Combining N-representability conditions on a budget: 10 electrons in 8 orbitals of CoCN

CoCN. It lies along z. Bond lengths in Å: Co–C 1.87; C–N 1.17. We keep 10 electrons in 8 localized RHF/def2-SVP orbitals, and freeze the other 30. Filled in the mean field: 1 = σ(Co–C), 2 = sp(N), 3 = πx(C–N), 4 = πy(C–N), 5 = sd(Co). Empty: 6 = σ*(Co–C), 7 = πx*(C–N), 8 = πy*(C–N).

H = Σ h_pq E_pq + ½ Σ (pq|rs)(E_pq E_rs − δ_qr E_ps), where E_pq = a_p†a_q + b_p†b_q, and a and b annihilate up and down electrons. Our bounds are for this finite model, defined by these rounded integrals, with h_pq = h_qp, (pq|rs) = (qp|rs) = (rs|pq) and all others zero. Repulsion integrals under 6 were replaced by their mean field. All energies are in millihartree.
h11 = −3790, h22 = −3941, h33 = −3901, h44 = −3901, h55 = −2958, h66 = −2457, h77 = −3671, h88 = −3671, h12 = 50, h15 = 193, h16 = 428, h25 = 12, h26 = 79, h37 = 132, h48 = 132, h56 = 252
(11|11) = 583, (11|22) = 247, (11|33) = 371, (11|44) = 371, (11|55) = 359, (11|66) = 336, (11|77) = 426, (11|88) = 426, (22|22) = 755, (22|33) = 476, (22|44) = 476, (22|55) = 155, (22|66) = 164, (22|77) = 489, (22|88) = 489, (33|33) = 516, (33|44) = 474, (33|55) = 207, (33|66) = 222, (33|77) = 517, (33|88) = 480, (44|44) = 516, (44|55) = 207, (44|66) = 222, (44|77) = 480, (44|88) = 517, (55|55) = 724, (55|66) = 412, (55|77) = 232, (55|88) = 232, (66|66) = 327, (66|77) = 248, (66|88) = 248, (77|77) = 551, (77|88) = 508, (88|88) = 551
(13|13) = 24, (14|14) = 24, (15|15) = 14, (16|16) = 63, (17|17) = 46, (18|18) = 46, (23|23) = 39, (24|24) = 39, (27|27) = 53, (28|28) = 53, (34|34) = 21, (37|37) = 150, (38|38) = 15, (47|47) = 15, (48|48) = 150, (56|56) = 68, (67|67) = 9, (68|68) = 9, (78|78) = 22
(11|15) = −38, (11|16) = −116, (11|37) = 109, (11|48) = 109, (11|56) = −29, (22|12) = −7, (22|16) = −39, (22|26) = −36, (22|37) = −169, (22|48) = −169, (33|12) = −7, (33|15) = −10, (33|16) = −75, (33|26) = −16, (33|37) = −43, (33|48) = −38, (33|56) = −6, (44|12) = −7, (44|15) = −10, (44|16) = −75, (44|26) = −16, (44|37) = −38, (44|48) = −43, (44|56) = −6, (55|12) = 6, (55|15) = −56, (55|16) = 37, (55|25) = −12, (55|26) = 11, (55|37) = 47, (55|48) = 47, (55|56) = −165, (66|15) = −26, (66|16) = −12, (66|26) = 6, (66|37) = 51, (66|48) = 51, (66|56) = −58, (77|12) = −7, (77|15) = −15, (77|16) = −94, (77|26) = −17, (77|37) = −21, (77|48) = −20, (77|56) = −9, (88|12) = −7, (88|15) = −15, (88|16) = −94, (88|26) = −17, (88|37) = −20, (88|48) = −21, (88|56) = −9
(13|17) = 32, (13|36) = −7, (13|67) = −12, (14|18) = 32, (14|46) = −7, (14|68) = −12, (15|16) = 6, (15|37) = −7, (15|48) = −7, (15|56) = 24, (16|37) = −34, (16|48) = −34, (16|56) = −15, (17|27) = −13, (17|36) = −10, (17|67) = −18, (18|28) = −13, (18|46) = −10, (18|68) = −18, (23|27) = −43, (24|28) = −43, (26|37) = 12, (26|48) = 12, (34|78) = 19, (36|67) = 6, (37|48) = 120, (38|47) = 15, (46|68) = 6

What is the best lower bound on the energy E of the lowest singlet that we can find, if the conditions that we add to P, Q and G may cost 8000 in all? The variational 2-RDM (two-electron reduced density matrix) lower bound, or bootstrap, is a semidefinite program. Its unknowns are the one- and two-body moments (expectation values), and it minimizes ⟨H⟩ under conditions that the true state meets. The moments that it finds, the minimizer, need not be those of any state. They can be taken real, and averaged over spin rotations and the changes of orbitals' signs that leave H unchanged. We start with the sum rules ⟨N⟩ = 10, ⟨E_pq N⟩ = 10⟨E_pq⟩ and ⟨S²⟩ = 0, and with ⟨O†O⟩ ≥ 0 for every O that removes two electrons (the P condition), adds two (Q) or moves one (G).

For orbital 1, say, α1 = a1†a1, β1 = b1†b1, α1′ = 1 − α1, n1 = E11, m1 = 2 − n1, S1 is its spin, and z1, s1 and d1 project on zero, single and double occupation. A configuration lists the number of electrons in each orbital. The upper bound comes from a truncated configuration-interaction (CI) trial state, here multireference CISD (up to two electrons moved from 22222000 or 22112011), at −20937.658. Its main configurations, with their weights rounded down, are 22222000 91.1%, 22112011 2.2%, 22022020 1.5%, 22202002 1.5%, 22220200 1.3%, 22221100 0.50%. We build several such states with the help of full CI, which is affordable here, and pick one with a small error. Full CI also guides the search, by showing how much is left to gain. Numbers are computed in floating point unless they are called proved. Proved bounds are rounded outwards. Unproved energies and gains can be off by 1 in their last digit, as we round them so that they add up. Working uses the printed numbers, an expectation value given without working uses the unrounded moments, and a 0 may be a small number rounded.

P, Q and G give −20950.425, which leaves a gap of 12.767. We show a few of the moments, rounded, in units of 10⁻⁴. We mostly pick ones that differ a lot from the trial state's, or that a test below depends on.
moment | meaning | trial state | minimizer
d8 | πy*(C–N) doubly occupied | 199 | 262
n6 | electrons in σ*(Co–C) | 450 | 747
z1 | σ(Co–C) empty | 44 | 117
m3n7 | holes in πx(C–N) times electrons in πx*(C–N) | 954 | 1196
n6n7 | electrons in σ*(Co–C) times electrons in πx*(C–N) | 44 | 377
S3·S8 | spin correlation of πx(C–N) and πy*(C–N) | 50 | 88
E73E84 | electrons from πx(C–N) to πx*(C–N) and from πy(C–N) to πy*(C–N) | −2892 | −3205
Against the trial state, the minimizer changes the terms of H that move no electrons by +22.98. Among the others, it saves most on moving two electrons from πx(C–N) and πy(C–N) to πx*(C–N) and πy*(C–N) (−7.97), then a pair from πx(C–N) to πx*(C–N) (−3.52), then a pair from πy(C–N) to πy*(C–N) (−3.52).
With K = n6 + n7 + n8 electrons excited, ⟨K(K − 1)⟩/⟨K⟩ would be 1 for double excitations alone. It is 1.08 in the trial state and 1.76 in the minimizer, whose excitations come in larger bunches.

Erdahl's T1 condition is ⟨O†O + OO†⟩ ≥ 0 for any sum O of products of three annihilators. The three-body terms cancel. T2 is like T1, but for products of a creator followed by two annihilators. The negative eigenvalues of the whole T1 matrix, over spin orbitals, add up to −1477 in those units, with most weight on products of the orbitals 178 (6%), 377 (6%), 488 (6%) and 167 (5%). Those of T2 add up to −13042, led by 1†16 (2%), 3†18 (2%), 4†17 (2%) and 1†26 (2%).

To find the numbered tests, we scan thousands of simple inequalities at the minimizer, and pick a few that it breaks, favouring short ones with a large estimated gain.

(1) This tests the spins and occupations of πx(C–N), πy(C–N) and πy*(C–N) with the T2 operators u = b1†a1a4, v = b3†a3a4 and w = b8†a4a8, writing (u,v) for ⟨u†v + vu†⟩.
(u,u) = ⟨α1β1′α4 + α1′β1α4′⟩ = ⟨½ m1 − z1 + ⅔ S1·S4⟩ = ½(291) − 117 + ⅔(−24) = 12.5
(v,v) = ⟨α3β3′α4 + α3′β3α4′⟩ = ⟨½ m3 − z3 + ⅔ S3·S4⟩ = ½(723) − 205 + ⅔(−131) ≈ 69
(w,w) = ⟨α4α8β8′ + α4′α8′β8⟩ = ⟨½ n8 − d8 + ⅔ S4·S8⟩ = ½(807) − 262 + ⅔(−170) ≈ 28.2
(u,v) = ⟨−a1†b3†b1a3⟩ = ⟨⅔ S1·S3⟩ = ⅔(−24) = −16
(u,w) = ⟨a1†b8†b1a8⟩ = ⟨−⅔ S1·S8⟩ = −⅔(26) ≈ −17.3
(v,w) = ⟨a3†b8†b3a8⟩ = ⟨−⅔ S3·S8⟩ = −⅔(88) ≈ −59
For O = u + v + w, (O,O) = 12.5 + 69 + 28.2 + 2(−16) + 2(−17.3) + 2(−59) ≈ −75, which is impossible. The trial state gives 34.

(2) The spin of πx(C–N) can couple to πy*(C–N) only while that holds one electron, and S3·S8 is −¾ in a singlet and ¼ in a triplet. So S3·S8 ≤ ¼ s8.
⟨¼ s8 − S3·S8⟩ = ¼(282) − 88 = −17.5, which is impossible. The trial state gives 15.2.

(3) This tests the spins and occupations of πx(C–N), πy(C–N) and πx*(C–N) with the T2 operators u = b1†a1a3, v = b4†a3a4 and w = b7†a3a7.
(u,u) = ⟨α1β1′α3 + α1′β1α3′⟩ = ⟨½ m1 − z1 + ⅔ S1·S3⟩ = ½(291) − 117 + ⅔(−24) = 12.5
(v,v) = ⟨α3α4β4′ + α3′α4′β4⟩ = ⟨½ m4 − z4 + ⅔ S3·S4⟩ = ½(723) − 205 + ⅔(−131) ≈ 69
(w,w) = ⟨α3α7β7′ + α3′α7′β7⟩ = ⟨½ n7 − d7 + ⅔ S3·S7⟩ = ½(807) − 262 + ⅔(−170) ≈ 28.2
(u,v) = ⟨a1†b4†b1a4⟩ = ⟨−⅔ S1·S4⟩ = −⅔(−24) = 16
(u,w) = ⟨a1†b7†b1a7⟩ = ⟨−⅔ S1·S7⟩ = −⅔(26) ≈ −17.3
(v,w) = ⟨−a4†b7†b4a7⟩ = ⟨⅔ S4·S7⟩ = ⅔(88) ≈ 59
For O = u − v + w, (O,O) = 12.5 + 69 + 28.2 − 2(16) + 2(−17.3) − 2(59) ≈ −75, which is impossible. The trial state gives 34.

(4) This tests the amplitude for moving a pair from σ(Co–C) to πx*(C–N) with the T1 operators u = a3a7b7, v = a1b1a3 and w = a2b2a3.
(u,u) = ⟨α3α7β7 + α3′α7′β7′⟩ = ⟨½ m3 + d7 − ½ m3n7⟩ = ½(723) + 262 − ½(1196) = 25.5
(v,v) = ⟨α1β1α3 + α1′β1′α3′⟩ = ⟨1 − m1 − ½ m3 + z1 + ½ m1m3⟩ = 10000 − 291 − ½(723) + 117 + ½(198) = 9563.5
(w,w) = ⟨α2β2α3 + α2′β2′α3′⟩ = ⟨1 − m2 − ½ m3 + z2 + ½ m2m3⟩ = 10000 − 132 − ½(723) + 60 + ½(71) = 9602
(u,v) = ⟨a7†b7†b1a1⟩ = ⟨½ E71²⟩ = ½(−1049) = −524.5
(u,w) = ⟨a7†b7†b2a2⟩ = ⟨½ E72²⟩ = ½(−991) = −495.5
(v,w) = ⟨a2†b2†b1a1⟩ = ⟨½ E21²⟩ = ½(96) = 48
For O = 19u + v + w, (O,O) = 361(25.5) + 9563.5 + 9602 + 38(−524.5) + 38(−495.5) + 2(48) = −10293, which is impossible. The trial state gives 6655.

T2′ extends T2 by letting each of its two squares add its own single annihilators, on any of the same orbitals, to O. Braces limit O to some orbitals. Three sets in braces give the orbitals for each of O's three factors. Doublet or quartet limits O to that spin. We can ask that a few orbitals have a positive reduced density matrix, with only the electron numbers and spins that the other orbitals can complete. Its higher moments are new unknowns, shared with any other condition on those orbitals. Three-positivity is ⟨O†O⟩ ≥ 0 for every O with terms of degree one and three, with the three-body moments as new unknowns.
A condition's cost is its number of Lagrange multipliers: one for an equation or inequality, and r(r + 1)/2 for each spin block with r rows, which makes 6304 for P, Q and G. Its least eigenvalue is that of its matrix at the current minimizer, in the moments' units, with a row for each distinct product of operators. Its gain is the rise in the bound when we add it and solve again. A density matrix has a row for each allowed state. Higher moments are chosen to make the least eigenvalue as large as possible, even where kept conditions share them.
These are the candidates, each tried on its own. Some come from the tests. The others are of types drawn at random, with any orbitals picked from many choices for a large estimated gain, at this minimizer or at the one with another candidate added.
condition | cost | least eigenvalue | gain
(a) T1 on {3}{1,2,7}{1,2,7} | 51 | −33 | 0.055
(b) T2 on {1,3,8}†{4}{1,3,8} | 216 | −27 | 0.151
(c) density matrix of {3,4,7,8} | 902 | −1.6 | 1.351
(d) three-positivity on {1,3,7} | 1094 | −24 | 0.230
(e) quartet T2 on {1,3,4,6,7,8}†{1,4,7,8}{3,4,7,8} | 1830 | −47 | 2.051
(f) T2 on {1,2,6}†{1,2}{2,3,4,7,8} | 2031 | −46 | 1.667
(g) T2′ on {1,4,6,8} | 2928 | −65 | 1.146
(h) T1 on {6,7,8}{1,3,4,5,6,8}{1,3,4,5,7,8} | 4774 | −55 | 1.257

Do the gains add? We try some pairs.
conditions | cost | sum of their gains | gain together
(a) and (b) | 267 | 0.206 | 0.251
(a) and (c) | 953 | 1.406 | 1.364
(a) and (f) | 2082 | 1.722 | 1.722
(a) and (g) | 2979 | 1.201 | 1.198
(b) and (e) | 2046 | 2.202 | 2.051
(b) and (f) | 2247 | 1.818 | 1.766
(d) and (e) | 2924 | 2.281 | 2.051
(d) and (f) | 3125 | 1.897 | 1.779
(d) and (h) | 5868 | 1.487 | 1.345
(e) and (g) | 4758 | 3.197 | 2.620
(f) and (h) | 6805 | 2.924 | 2.502
(g) and (h) | 7702 | 2.403 | 1.849
Of these pairs, (e) and (g) overlap most, by 0.577. (a) and (b) help each other most, by 0.045.

These are all the combinations that fit the budget and leave no room for another candidate.
conditions | cost | sum of their gains | gain together
(a), (b), (c), (d), (e) and (f) | 6124 | 5.505 | 3.668
(a), (b), (c), (d), (e) and (g) | 7021 | 4.984 | 3.020
(a), (b), (c), (d), (f) and (g) | 7222 | 4.600 | 3.471
(a), (b), (c), (d) and (h) | 7037 | 3.044 | 2.237
(a), (b), (c), (e), (f) and (g) | 7958 | 6.421 | 3.846
(a), (b), (c), (e) and (h) | 7773 | 4.865 | 2.614
(a), (b), (c), (f) and (h) | 7974 | 4.481 | 3.382
(a), (b), (d), (e) and (h) | 7965 | 3.744 | 2.261
(a), (b), (g) and (h) | 7969 | 2.609 | 1.959
(a), (d), (e), (f) and (g) | 7934 | 5.149 | 3.384
(a), (d), (f) and (h) | 7950 | 3.209 | 2.552
We keep (a), (b), (c), (e), (f) and (g). Adding up the separate gains would have made the same choice.

The gap is now 8.921. What is still wrong with the minimizer?
moment | meaning | trial state | minimizer
n6 | electrons in σ*(Co–C) | 450 | 690
m2n8 | holes in sp(N) times electrons in πy*(C–N) | 62 | 138
m5n6 | holes in sd(Co) times electrons in σ*(Co–C) | 600 | 873
n6n8 | electrons in σ*(Co–C) times electrons in πy*(C–N) | 44 | 342
E73E84 | electrons from πx(C–N) to πx*(C–N) and from πy(C–N) to πy*(C–N) | −2892 | −3100
Against the trial state, the minimizer changes the terms of H that move no electrons by +16.60. Among the others, it saves most on moving two electrons from πx(C–N) and πy(C–N) to πx*(C–N) and πy*(C–N) (−4.58), then a pair from πx(C–N) to πx*(C–N) (−2.70), then a pair from πy(C–N) to πy*(C–N) (−2.66).
⟨K(K − 1)⟩/⟨K⟩ is 1.50, against 1.08 in the trial state.

The negative eigenvalues of T1 add up to −877, led by 178 (18%), 278 (15%), 166 (7%) and 167 (5%). Those of T2 add up to −6312, led by 5†16 (2%), 1†26 (2%), 3†16 (2%) and 1†16 (2%).

(5) This tests the amplitude for moving two electrons from πx(C–N) and πy(C–N) to πx*(C–N) and πy*(C–N) with the T1 operators u = b2a7a8 and v = b2a3a4.
(u,u) = ⟨β2α7α8 + β2′α7′α8′⟩ = ⟨½ m2 − ¼ m2n7 − ¼ m2n8 + ¼ n7n8 − ⅓ S2·S7 − ⅓ S2·S8 + ⅓ S7·S8⟩ = ½(108) − ¼(137) − ¼(138) + ¼(290) − ⅓(5) − ⅓(4) + ⅓(−83) ≈ 27.1
(v,v) = ⟨β2α3α4 + β2′α3′α4′⟩ = ⟨1 − ½ m2 − ½ m3 − ½ m4 + ¼ m2m3 + ¼ m2m4 + ¼ m3m4 − ⅓ S2·S3 − ⅓ S2·S4 + ⅓ S3·S4⟩ = 10000 − ½(108) − ½(689) − ½(685) + ¼(35) + ¼(31) + ¼(287) − ⅓(1) − ⅓(1) + ⅓(−82) ≈ 9319
(u,v) = ⟨a7†a8†a4a3⟩ = ⟨⅙ E73E84 − ⅙ E83E74⟩ = ⅙(−3100) − ⅙(700) ≈ −633
For O = 14u + v, (O,O) = 196(27.1) + 9319 + 28(−633) ≈ −3093, which is impossible. The trial state gives 3394.

(6) An odd number of electrons in sd(Co) and σ*(Co–C) leaves a net spin. With Y = m5 − n6 + 1 and T = 2 S2 + S5 + S6, Y + 2Tz is odd, so its square is at least 1, and averaging over rotations gives 3Y² + 4T² ≥ 3.
⟨Y²⟩ = ⟨1 + 3 m5 − n6 + 2 z5 + 2 d6 − 2 m5n6⟩ = 10000 + 3(489) − 690 + 2(163) + 2(247) − 2(873) = 9851
⟨T²⟩ = ⟨3 s2 + ¾ s5 + ¾ s6 + 4 S2·S5 + 4 S2·S6 + 2 S5·S6⟩ = 3(21) + ¾(163) + ¾(196) + 4(−13) + 4(−12) + 2(−77) ≈ 78
⟨3Y² + 4T² − 3⟩ = 3(9851) + 4(78) − 30000 = −135, which is impossible. The trial state gives 59.

Leaving out each addition in turn would lose 0.000, 0.000, 0.462, 0.378, 0.826 and 0.178. So T2 on {1,3,8}†{4}{1,3,8}, for one, could now be dropped. For comparison, P, Q and G would leave 8.824 with all of T1 at a cost of 15792, or 3.250 with all of T2′ at a cost of 164856.

For the conditions that we kept, the Lagrange multipliers write H as a constant plus terms with nonnegative expectation values (a sum-of-squares certificate, too long to print). Rounding them and the trial state, checking in exact arithmetic and rounding the result outwards proves −20946.580 ≤ E ≤ −20937.657.
Evaluating the certificate in the trial state shows where the remaining gap is, rounded so as to add up: 0.878 in P, 1.879 in Q, 3.840 in G, 0.904 in the density matrix of {3,4,7,8}, 0.341 in quartet T2 on {1,3,4,6,7,8}†{1,4,7,8}{3,4,7,8}, 0.785 in T2 on {1,2,6}†{1,2}{2,3,4,7,8} and 0.294 in T2′ on {1,4,6,8}. The other conditions have under 0.001 each. Full CI gives −20939.953, so 2.295 of the gap is the trial state's own error.